Rydberg blockade on a polyhedron of 16 triangles and 4 hexagons, at detuning Δ = 2

Among 18 atoms, the blockaded pairs are the path 1–2–…–18, 1–3, 1–10, 1–17, 2–4, 2–17, 3–10, 4–6, 5–7, 5–8, 6–15, 7–15, 8–12, 9–11, 9–12, 11–13, 13–18, 14–16, 14–18, 16–18. No such pair may be doubly excited. In units of half the Rabi frequency, H = −Σ σˣᵢ − Δk on the allowed configurations, where k counts excited atoms and Δ = 2. Bound the lowest energy E₀.

Bounds, including those on Hψ/ψ, ⟨k⟩ and the cliques' levels, are rounded outwards (lower ones down, upper ones up). Widths come from the printed bounds.

Keeping the blockade only inside the cliques {1,2,17}, {3,4}, {5,7,8}, {6,15}, {9,10}, {11,12,13}, {14,16,18} enlarges the space, which can only lower the energy. Each clique is then a superatom whose drive grows as √size, with lowest level −(2 + √(4 + 4×3))/2 = −3 and −(2 + √(4 + 4×2))/2 > −2.733, so E₀ ≥ −4×3 − 3×2.733 = −20.199.

Off-diagonal elements are ≤ 0, so E₀ ≥ min Hψ/ψ for any ψ > 0 (Barta). The N(k) configurations with k excitations leave at most F(k) atoms free to be excited. Take ψ = 1ᵏ. Then Hψ/ψ (last column) is lowest for an excited set that leaves the most free:
k | N | such a set | its free atoms | F | −k − 2k − F ≥
0 | 1 | {} | {1…18} | 18 | −18
1 | 18 | {1} | {4…9,11…16,18} | 13 | −16
2 | 117 | {1,4} | {7,8,9,11…16,18} | 10 | −16
3 | 332 | {1,4,7} | {9,11,12,13,14,16,18} | 7 | −16
4 | 390 | {1,4,7,9} | {13,14,16,18} | 4 | −16
5 | 144 | {1,4,7,9,13} | {16} | 1 | −16
6 | 8 | {1,4,7,9,13,16} | {} | 0 | −18
So this ψ gives E₀ ≥ −18.00. From above, ψ = 1.1ᵏ weights the rows by N×1.21ᵏ ≈ 1, 21.8, 171, 588, 836, 373, 25.1. The unrounded weights give ⟨k⟩ ≥ 3.714, so E₀ ≤ −(2 + 2/1.1)⟨k⟩ ≤ −14.18.

Now let ψ be any function of k. Barta gives E₀ ≥ −16.15 if every ratio r(k) = ψ(k+1)/ψ(k) has F(k)r(k) ≤ 16.15 − 2k − k/r(k−1). Rounding each down:
  r(0) = 16.15/18 → 0.897
  r(1) = (16.15 − 2 − 1/0.897)/13 → 1.002
  r(2) = (16.15 − 4 − 2/1.002)/10 → 1.015
  r(3) = (16.15 − 6 − 3/1.015)/7 → 1.027
  r(4) = (16.15 − 8 − 4/1.027)/4 → 1.063
  r(5) = (16.15 − 10 − 5/1.063)/1 → 1.446
and finally 16.15 − 12 − 6/1.446 ≈ 0.00062 ≥ 0. This is a tridiagonal eigenproblem with squared off-diagonals (k+1)F(k) = 18, 26, 30, 28, 20, 6. Rayleigh's upper bound replaces F(k) by its mean (k+1)N(k+1)/N(k), giving 18, 2²×117/18 ≈ 26.0, 3²×332/117 ≈ 25.5, 4²×390/332 ≈ 18.8, 5²×144/390 ≈ 9.23, 6²×8/144 ≈ 2.00.

Barta's and Rayleigh's bounds, each optimized separately, with parameters counted after symmetry and widths relative to the 2.8245 that driving provably gains below −12:
  ψ(k), from the two tridiagonal eigenvalues (6 parameters): [−16.1475, −14.3275], 64%
  a factor per excited atom (2 parameters): [−18.0000, −14.6081], 120%
  × a function of k (7 parameters): [−16.1475, −14.6172], 54%
  × a factor per free atom (9 parameters): [−15.2383, −14.7248], 18%
  × second-neighbour pair factors (11 parameters): [−15.2367, −14.7282], 18%
  eigenvector (all 1010 configurations): [−14.8246, −14.8245]

Elsewhere ψ(k) gives [−3.66, −3.61] at Δ = −4, [−9.28, −8.45] at Δ = 0 and [−120.31, −120.10] at Δ = 20. For large Δ the ends approach −6Δ − 6/Δ and −6Δ − 2.00/Δ.